Charge transfer with six strictly correlated electrons on 5 sites of a square lattice

A finite lattice model has six electrons, at most two per site. The sites are A (0,0), B (1,0), C (0,1), D (1,1), E (2,1):

  A B
  C D E

The Coulomb pair energy 60/r is rounded to w = 60, 42, 30, 27 at squared distances r² = 1, 2, 4, 5. A pair on one site has w = 120. For 0 ≤ x ≤ 1 the mean occupations are ρ = A 2 − x, B 0.5 + x, C 0.9, D 0.9, E 1.7. A plan is a mixture of configurations (lists of occupied sites) with these means, and V(x) is the least mean repulsion of any plan.

The pair energies are
    A   B   C   D   E
A 120  60  60  42  27
B     120  42  60  42
C         120  60  30
D             120  60
E                 120

Lower bounds. For a potential u on the sites, let c be the least of repulsion minus summed u over the 45 configurations. Averaging over a plan gives V(x) ≥ c + Σ u_i ρ_i(x), a line of slope u_B − u_A. Each u below is optimal at the stated x, and a configuration that attains c is in brackets.
1. At x = 0, u = (54, 24, 0, 42, 24) has c = 792 − 198 = 594 (AABCDE) and Σuρ = 198.6 − 30x, so V ≥ 792.6 − 30x.
2. At x = 1, u = (54, 102, 0, 78, 57) has c = 816 − 402 = 414 (AABDEE) and Σuρ = 326.1 + 48x, so V ≥ 740.1 + 48x.
3. Lines 1 and 2 cross at x ≈ 0.67, where u = (54, 69, 0, 45, 24) has c = 792 − 246 = 546 (AABCDE) and Σuρ = 223.8 + 15x, so V ≥ 769.8 + 15x.
4. Lines 1 and 3 cross at x ≈ 0.51, where u = (54, 66, 0, 42, 24) has c = 792 − 240 = 552 (AABCDE) and Σuρ = 219.6 + 12x, so V ≥ 771.6 + 12x.

Upper bounds. At both ends, and wherever the highest line changes, a plan attains it:
x = 0: 0.5 AACDEE + 0.3 AABCDE + 0.1 AABCEE + 0.1 AABDEE costs 0.5·792 + 0.3·792 + 0.1·774 + 0.1·816 = 792.6.
Lines 1 and 4, x = 21/42 = 0.5: 0.5 ABCDEE + 0.3 AABCDE + 0.1 AABCEE + 0.1 AABDEE costs 0.5·762 + 0.3·792 + 0.1·774 + 0.1·816 = 777.6.
Lines 4 and 3, x = 1.8/3 = 0.6: 0.5 ABCDEE + 0.3 AABCDE + 0.1 AABDEE + 0.1 ABBCEE costs 0.5·762 + 0.3·792 + 0.1·816 + 0.1·786 = 778.8.
Lines 3 and 2, x = 29.7/33 = 0.9: 0.5 ABCDEE + 0.3 ABBCDE + 0.1 AABDEE + 0.1 ABBCEE costs 0.5·762 + 0.3·807 + 0.1·816 + 0.1·786 = 783.3.
x = 1: 0.5 ABCDEE + 0.3 ABBCDE + 0.1 ABBCEE + 0.1 ABBDEE costs 0.5·762 + 0.3·807 + 0.1·786 + 0.1·864 = 788.1.
Mixing neighbouring plans attains it in between, so V is exact throughout. Its greatest sag below its end-to-end chord is 12.75, and relative to that the largest gap was 59% with 2 lines and 2.2% with 3.

At a kink two potentials are optimal, so their difference stops a combination of counts n from fluctuating:
x | slope | in every optimal plan
0.5 | −30 → 12 | n(B) = 1
0.6 | 12 → 15 | n(BD) = 2
0.9 | 15 → 48 | n(AC) = 2
For any bias b between −30 and 12, V(x) − bx is least at x = 0.5.